Counting the bound states of the well (1 + 2r)/(1 + r)⁶

In the continuum in three dimensions, H = −∇² + V(r) (ħ = 1, mass ½), with V(r) = −1500(1 + 2r)/(1 + r)⁶. For E = 0, −100 and −300, limit the number N(ℓ) of levels below E with angular momentum ℓ, and the total Σ(2ℓ + 1)N(ℓ).

Limits and their constants are rounded outwards to the digits shown (lower ones down, upper ones up), before being turned into whole counts. The tables' limits and the percentages come from the printed numbers.

In t = ln r, N(ℓ) counts the levels of −d²/dt² − q below −λ², where λ = ℓ + ½ and q = r²(E − V). At E = 0, q = 1500r²(1 + 2r)/(1 + r)⁶, which peaks at r ≈ 0.77. As q ≤ 73.47 ≤ 9.5², only ℓ ≤ 8 can count (Hardy). Each nodal interval needs its own share of ∫q₊^p dt, where q₊ = max(q, 0) (Bargmann for p = 1, otherwise Glaser–Martin–Grosse–Thirring):
∫q₊ dt = 175, times 1/2, gives N ≤ 87.50/λ
∫q₊² dt = 681250/77 ≈ 8847.4, times 3/16, gives N ≤ 1659/λ³
∫q₊⁴ dt ≈ 3.3302×10⁷, times 945/8192, gives N ≤ 3842000/λ⁷
∫√q₊ dt ≈ 30.418, times 2/π, gives N ≤ 19.37, as V is monotonic (Calogero–Cohn)
Solvable wells in t, with y ∝ r^b, give both limits. Pöschl and Teller's c + Ay/(1 + y)² has ⌈(√(A + b²/4) − 2√(λ² − c))/b − ½⌉ levels. A negative count means none. Interval arithmetic proves:
(a) Aimed at ℓ = 6, y = (r/0.77)^(3/2) allows q ≥ −11.82 + 340y/(1 + y)², so N ≥ ⌈11.802 − 4√(λ² + 11.82)/3⌉.
(b) Aimed at ℓ = 0, y = (r/0.69)^(3/2) allows q ≥ −3.87 + 272y/(1 + y)², so N ≥ ⌈10.506 − 4√(λ² + 3.87)/3⌉.
(c) Aimed at ℓ = 6, y = (r/0.77)² allows q ≤ 19.92 + 224y/(1 + y)², so N ≤ ⌈7.000 − √(λ² − 19.92)⌉ for λ² > 19.92.
(d) Aimed at ℓ = 0, y = (r/0.77)^(3/2) allows q ≤ 300y/(1 + y)², so N ≤ ⌈11.058 − 4λ/3⌉.
The table has the three integral limits that depend on λ, which are to be rounded down, and the lettered ones, which are to be rounded up. Then come the range that all the limits prove, Calogero and Cohn's included, and the true N from a validated node count.
ℓ | p=1 | p=2 | p=4 | (a) | (b) | (c) | (d) | proved | N
0 | 175 | 13300 | 492000000 | 7.16 | 7.79 | none | 10.40 | 8–11 | 9
1 | 58.4 | 492 | 225000 | 6.80 | 7.20 | none | 9.06 | 8–10 | 8
2 | 35.0 | 107 | 6300 | 6.13 | 6.26 | none | 7.73 | 7–8 | 7
3 | 25.0 | 38.7 | 598 | 5.26 | 5.15 | none | 6.40 | 6–7 | 6
4 | 19.5 | 18.3 | 103 | 4.25 | 3.95 | 6.43 | 5.06 | 5–6 | 5
5 | 15.91 | 9.98 | 25.3 | 3.15 | 2.71 | 3.79 | 3.73 | 4 | 4
6 | 13.5 | 6.05 | 7.84 | 1.99 | 1.45 | 2.28 | 2.40 | 2–3 | 3
7 | 11.7 | 3.94 | 2.88 | 0.80 | 0.16 | 0.98 | 1.06 | 1 | 1
8 | 10.3 | 2.71 | 1.20 | −0.43 | −1.13 | −0.23 | −0.27 | 0 | 0
The total, 253, is bracketed by 8 + 24 + 35 + 42 + 45 + 44 + 26 + 15 = 239 and 11 + 30 + 40 + 49 + 54 + 44 + 39 + 15 = 282. For ℓ ≤ 8, Bargmann alone allows 1539, and all the integrals 690. Numerically, as λ rises from ½, N drops at λ ≈ 1.2889, 2.2549, 3.1736, 4.0587, 4.9184, 5.7577, 6.5802, 7.3886 and 8.1847. These have Σλ ≈ 43.6057 and Σλ³ ≈ 1658.84, which are 50% and 99.99% of their Lieb–Thirring limits, 87.50 and 1659.

At E = −100, q = 100r²(−1 + 15/(1 + r)⁶ + 30r/(1 + r)⁶), which peaks at r ≈ 0.44 and vanishes at 0.854. As q ≤ 41.88 ≤ 6.5², only ℓ ≤ 5 can count. The integrals are about 63.138, 1857.0, 2304100 and 14.209, so N ≤ 31.57/λ, 348.2/λ³, 265800/λ⁷ and 9.05.
Morse's c + A(2y − y²) has ⌈(√A − √(λ² − c))/|b| − ½⌉ levels.
(a) Aimed at ℓ = 4, y = r/0.44 allows q ≥ −17.4 + 59(2y − y²), so N ≥ ⌈7.181 − √(λ² + 17.4)⌉.
(b) Aimed at ℓ = 0, y = (r/0.47)^(5/4) allows q ≥ −2.33 + 42(2y − y²), so N ≥ ⌈4.684 − 4√(λ² + 2.33)/5⌉.
(c) Aimed at ℓ = 4, y = (r/0.4)³ allows q ≤ 10.53 + 140y/(1 + y)², so N ≤ ⌈3.476 − 2√(λ² − 10.53)/3⌉ for λ² > 10.53.
(d) Aimed at ℓ = 0, y = (r/0.39)² allows q ≤ 0.09 + 176y/(1 + y)², so N ≤ ⌈6.153 − √(λ² − 0.09)⌉.
ℓ | p=1 | p=2 | p=4 | (a) | (b) | (c) | (d) | proved | N
0 | 63.2 | 2790 | 34100000 | 2.97 | 3.39 | none | 5.76 | 4–6 | 4
1 | 21.1 | 104 | 15600 | 2.74 | 2.97 | none | 4.69 | 3–5 | 4
2 | 12.7 | 22.3 | 436 | 2.31 | 2.34 | none | 3.68 | 3–4 | 3
3 | 9.02 | 8.13 | 41.4 | 1.73 | 1.62 | 2.61 | 2.67 | 2–3 | 2
4 | 7.02 | 3.83 | 7.12 | 1.04 | 0.88 | 1.40 | 1.67 | 2 | 2
5 | 5.74 | 2.10 | 1.75 | 0.27 | 0.11 | 0.52 | 0.67 | 1 | 1
The total, 74, is bracketed by 4 + 9 + 15 + 14 + 18 + 11 = 71 and 6 + 15 + 20 + 21 + 18 + 11 = 91.

At E = −300, q = 300r²(−1 + 5/(1 + r)⁶ + 10r/(1 + r)⁶), which peaks at r ≈ 0.27 and vanishes at 0.457. As q ≤ 18.27 ≤ 4.5², only ℓ ≤ 3 can count. The integrals are about 24.311, 306.79, 71692 and 8.4770, so N ≤ 12.16/λ, 57.53/λ³, 8271/λ⁷ and 5.40.
(a) Aimed at ℓ = 2, y = (r/0.27)^(5/4) allows q ≥ −3.24 + 21(2y − y²), so N ≥ ⌈3.166 − 4√(λ² + 3.24)/5⌉.
(b) Aimed at ℓ = 0, y = (r/0.28)^(3/2) allows q ≥ −0.33 + 18(2y − y²), so N ≥ ⌈2.328 − 2√(λ² + 0.33)/3⌉.
(c) Aimed at ℓ = 2, y = (r/0.24)³ allows q ≤ 2.9 + 68y/(1 + y)², so N ≤ ⌈2.294 − 2√(λ² − 2.9)/3⌉ for λ² > 2.9.
(d) Aimed at ℓ = 0, y = (r/0.2)^(5/2) allows q ≤ 0.14 + 96y/(1 + y)², so N ≤ ⌈3.451 − 4√(λ² − 0.14)/5⌉.
ℓ | p=1 | p=2 | p=4 | (a) | (b) | (c) | (d) | proved | N
0 | 24.4 | 461 | 1060000 | 1.67 | 1.82 | none | 3.19 | 2–4 | 2
1 | 8.11 | 17.1 | 485 | 1.29 | 1.25 | none | 2.29 | 2–3 | 2
2 | 4.87 | 3.69 | 13.6 | 0.70 | 0.61 | 1.08 | 1.48 | 1–2 | 1
3 | 3.48 | 1.35 | 1.29 | 0.01 | −0.04 | 0.26 | 0.67 | 1 | 1
The total, 20, is bracketed by 2 + 6 + 5 + 7 = 20 and 4 + 9 + 10 + 7 = 30.